A particle in a convex hexagon

The vertices are A(0, 0), B(8, 2), C(9, 3), D(8, 5), E(4, 5) and F(0, 4). Bound the lowest eigenvalue λ of the continuum −∇² with hard walls.

Bounds are rounded outwards (lower ones down, upper ones up), and mean energies are rounded up. Gaps and errors come from the printed bounds.

Each side has a linear function d that vanishes on it, and a point's distance from it is d/|∇d|.

side | function | length | value at (4, 3) | length/distance
AB | d₁ = 4y − x | 2√17 | 8 | 17/4
BC | d₂ = y + 6 − x | √2 | 5 | 2/5
CD | d₃ = 21 − 2x − y | √5 | 10 | 1/2
DE | d₄ = 5 − y | 4 | 2 | 2
EF | d₅ = x + 16 − 4y | √17 | 8 | 17/8
FA | d₆ = x | 4 | 4 | 1

The area is S = 31.5, the perimeter P = 24.020, and the last column adds up to Q = 10.275. As d₁ + d₅ = 16, the inradius is R ≤ 16/(√17 + √17) ≤ 1.941. With j = 2.4048255… the first zero of J₀, the classical inequalities for convex regions give:

name | inequality | bound
Hersch | λ ≥ (π/2R)² | 0.6549
Makai | λ ≥ (πP/4S)² | 0.3586
Faber–Krahn | λ ≥ πj²/S | 0.5767
Pólya–Szegő | λ ≤ j²Q/2S | 0.9433
Pólya | λ ≤ (πP/2S)² | 1.435

Next, |∇ψ|² = (1/10)(∂xψ − 3∂yψ)² + (1/10)(3∂xψ + ∂yψ)². The longest chords in these directions are (16/13)×(1, −3) (between F and (16/13, 4/13)) and 3×(3, 1) (between C and A). On a chord t×v, the squared derivative along v costs at least π²/t², so λ ≥ π²(169/2560 + 1/90) ≥ 0.7612.

Barta's bound is the infimum of −∇²φ/φ for a positive φ. With φ = d₁ d₃^0.9 d₄^0.2 d₅^0.8 d₆^0.8 that ratio is

0.45/d₃² + 0.16/d₄² + 2.72/d₅² + 0.16/d₆² + 3.6/(d₁d₃) + 1.6/(d₁d₄) + 27.2/(d₁d₅) + 1.6/(d₁d₆) − 0.36/(d₃d₄) − 2.88/(d₃d₅) + 2.88/(d₃d₆) − 1.28/(d₄d₅) − 1.28/(d₅d₆).

Exact Bernstein coefficients on 20 triangles show it to be at least 0.599. At (3.8, 3.3), where d = (9.4, 5.5, 10.1, 1.7, 6.6, 3.8), it is 0.6003. This bound is below Hersch's.

Crouzeix–Raviart elements prove λ₂ ≥ 1.27, so Temple's bound is mean − variance/(1.27 − mean). The trial states are d₁d₂d₃d₄d₅d₆ times a polynomial. The mean energy and variance below belong to the polynomial that is best for Temple, and Rayleigh's upper bound has its own.

degree | terms | mean | variance | Temple | Rayleigh | gap/Rayleigh | time
0 | 1 | 1.017 | 0.515 | no bound | 1.017 | – | 8 ms
1 | 3 | 0.8930 | 0.31861 | 0.0478 | 0.8778 | 95% | 9 ms
2 | 6 | 0.91869 | 0.27289 | 0.1419 | 0.8585 | 83% | 10 ms
4 | 15 | 0.9462 | 0.19692 | 0.3380 | 0.8417 | 60% | 20 ms
6 | 28 | 0.9746 | 0.14474 | 0.4846 | 0.8369 | 42% | 30 ms
8 | 45 | 0.9889 | 0.12045 | 0.5604 | 0.8352 | 33% | 40 ms

Lehmann–Goerisch with 806 quintic finite-element functions gives 0.8334827 ≤ λ ≤ 0.8334831. Measured from the latter, Temple's error at degree 8 is about 160 times Rayleigh's. At E, with 166.0°, ψ grows as r^1.08, but these polynomials as r².